Is there a complete gap above band 2 of a face-centred orthorhombic lattice with space group Fdd2?

An atom in the infinite continuum has H = −∇² + V with

V = −4 [cos(x + y) cos z + cos(x − y) sin z] − 3 cos 2x cos 2z.

The coordinates are the phases bᵢ·r of the conventional cell's reciprocal basis, so ∇² = ∂x² + 1.5∂y² + 2∂z², with energies in units of ħ²b₁²/2m. Reciprocal vectors G = (h, j, l) have integer entries that are all even or all odd, and |G|² = h² + 1.5j² + 2l². Bound Δ = min E₃(k) − max E₂(k), over the whole Brillouin zone of the primitive cell.

Bounds are rounded outwards (lower ones down, upper ones up), and squared distances are rounded up. Percentages and bounds on Δ come from the printed numbers, unless marked “before rounding” or “by slope”.

Term by term V ≥ −(4×2 + 3×1) = −11, and subdividing the cell proves V ≥ v = −7.5. Treated as separate oscillators (uncertified), the wells give Δ ≈ 3.5.

well at (in units of π) | per primitive cell | V | curvatures κ | quanta √(2κ) | lowest level
(0, 0, 0.08) | 2 | −7.50 | 5.98, 16.7, 30.8 | 3.46, 5.78, 7.85 | 1.05

Symmetry and time reversal leave 1/8 of the zone, a polyhedron with corners Γ = (0, 0, 0), (1, 0, 0), (0, 1, 0), (1, 0, 5/8), (0, 1, 3/8), (0, 0, 1), (1, 5/6, 0), (0, 1/6, 1), (3/4, 1, 0) and (1/4, 0, 1), where |k|² ≤ 33/16. Plane waves up to a cutoff give upper bounds. On the rest H(k) ≥ d(G) = (|G| − |k|max)² − 7.5. If every d exceeds 2.3, subtracting Σ V|G⟩⟨G|V/(d − 2.3) over them (Schur) gives a lower matrix, whose levels below 2.3 are lower bounds at every k. Where a coarse search puts the edges, the two matrices give:

G² up to | waves | least d | E₂ at Γ | E₃ at (0, 0, 1)
12.5 | 31 | (√14 − 1.44)² − 7.5 ≈ −2.2 | ≤ 0.912, no lower bound | ≤ 1.519, no lower bound
22 | 65 | (√24 − 1.44)² − 7.5 ≈ 4.5 | [0.431, 0.769] | [1.128, 1.345]
38 | 139 | (√40 − 1.44)² − 7.5 ≈ 16.4 | [0.7245, 0.7271] | [1.2887, 1.2969]
58 | 269 | (√60 − 1.44)² − 7.5 ≈ 32.3 | [0.72591, 0.72607] | [1.29263, 1.29288]

With 269 waves, the symmetry points and corners (not all listed) show that Δ ≤ 1.293 − 0.725 = 0.568:

k | levels for V = 0 | lower bands, roughly | E₂ | E₃
Γ | 0, 4 (×2) | −1.68 | [0.725, 0.727] | [1.740, 1.741]
(1, 0, 0) | 1 (×2), 7/2 (×4) | −0.91 | [−0.909, −0.908] | [2.186, 2.187]
(1/2, 1/2, 1/2) | 9/8 (×2), 25/8 (×2) | −1.20 | [−0.265, −0.264] | [1.535, 1.536]
(0, 1, 0) | 3/2 (×2), 3 (×4) | −0.72 | [−0.718, −0.717] | [1.654, 1.655]
(0, 0, 1) | 2 (×2), 5/2 (×4) | −0.63 | [−0.628, −0.626] | [1.292, 1.293]

In between, use that H(k) − |k|² is affine in k. Cut the domain into seven cells and freeze the two lowest states of each centre. Their top Ritz value is at least E₂ and convex in k, so the corners prove E₂ ≤ 2.261:

corners (worst 6 cells) | top Ritz value there
Γ, (0, 0, 1), (0, 1/6, 1), (1/4, 0, 1) | 2.261, −0.480, −0.470, −0.463
Γ, (0, 1, 0), (0, 1, 3/8), (3/4, 1, 0) | 1.919, −0.509, −0.343, −0.142
Γ, (1, 0, 5/8), (0, 1/6, 1), (1/4, 0, 1) | 1.907, −0.165, −0.002, −0.316
Γ, (1, 0, 5/8), (0, 1, 3/8), (0, 1/6, 1) | 1.745, 0.433, 0.519, 0.232
Γ, (1, 0, 5/8), (0, 1, 3/8), (3/4, 1, 0) | 1.567, 0.649, 0.407, 0.142
Γ, (1, 0, 5/8), (1, 5/6, 0), (3/4, 1, 0) | 1.439, 0.328, −0.171, 0.068

For E₃, cut the domain afresh, and in each cell add to the lower matrix a large multiple of the projector on the centre's two lowest states. That has rank two, so the least eigenvalue μ is still at most E₃. For any point c, μ − |k − c|² is concave in k, so its least value at the corners bounds the whole cell. With rounded entries this gives E₃ ≥ 0.113:

corners (worst 6 cells) | μ there | c | squared distance to c | least difference
Γ, (1, 0, 5/8), (0, 1, 3/8), (3/4, 1, 0) | 1.438, 0.773, 0.844, 0.809 | (0.63, 0.53, 0.41) | 1.155, 0.651, 0.731, 0.682 | 0.113
Γ, (1, 0, 5/8), (0, 1, 3/8), (0, 1/6, 1) | 1.563, 0.859, 0.856, 0.965 | (0.45, 0.48, 0.54) | 1.132, 0.663, 0.663, 0.773 | 0.192
Γ, (1, 0, 5/8), (1, 5/6, 0), (3/4, 1, 0) | 1.348, 0.970, 0.943, 0.829 | (0.76, 0.48, 0.25) | 1.049, 0.685, 0.370, 0.531 | 0.285
Γ, (1, 0, 0), (1, 0, 5/8), (1, 5/6, 0) | 1.328, 2.044, 1.173, 0.805 | (0.76, 0.42, 0.16) | 0.894, 0.374, 0.755, 0.366 | 0.418
Γ, (1, 0, 5/8), (0, 1/6, 1), (1/4, 0, 1) | 1.579, 1.271, 0.977, 1.220 | (0.23, 0.08, 0.65) | 0.908, 0.604, 0.310, 0.255 | 0.667
Γ, (0, 1, 0), (0, 1, 3/8), (3/4, 1, 0) | 1.547, 1.520, 1.284, 0.940 | (0.44, 0.67, 0.03) | 0.869, 0.359, 0.595, 0.262 | 0.678

Conversely, E₂ ≥ 0.72591 at Γ and E₃ ≤ 1.26558 at about (0, 0.445, 0.650), found by the bisection below, so Δ ≤ 0.53967. The slack is the distance to that, as a share of its size. Now bisect the worst cell repeatedly, each half keeping its parent's bound if that is better. Here the corner values and distances aren't rounded. For comparison, the last column uses only that √(E + 7.5) has slope at most 1 in k, with at least as many cells.

cells | max E₂ ≤ | min E₃ ≥ | Δ ≥ | slack | time | Δ ≥, by slope
7 + 7 | 2.261 | 0.121 | −2.140 | 497% | 1.1 s | −10.554
40 + 40 | 1.248 | 0.946 | −0.302 | 156% | 9.5 s | −5.851
200 + 200 | 0.730 | 1.233 | 0.503 | 6.8% | 53 s | −2.643
800 + 800 | 0.72607 | 1.26535 | 0.53928 | 0.072% | 220 s | −1.052

So 0.53928 ≤ Δ ≤ 0.53967, and the gap is complete. Before rounding, the cutoff's uncertainty in the two levels behind the upper bound makes up 75% of this interval. Discarding the cells whose bounds rule them out puts the maximum within 0.18 of Γ, up to symmetry. The symmetry points and corners alone overestimate Δ by at least 1.292 − 0.727 − 0.5397 = 0.0253. The oscillator estimate is about 6.5 times the gap.

The same proof at other depths gives:

V scaled by | max E₂ | min E₃ | Δ
0.25 | [3.567, 3.581] | [1.689, 1.708] | [−1.892, −1.859]
0.5 | [2.740, 2.750] | [1.759, 1.767] | [−0.991, −0.973]
0.75 | [1.773, 1.778] | [1.610, 1.627] | [−0.168, −0.146]
1 | [0.72591, 0.72607] | [1.26535, 1.26558] | [0.53928, 0.53967]

The gap opens between 0.75 and 1 times this depth.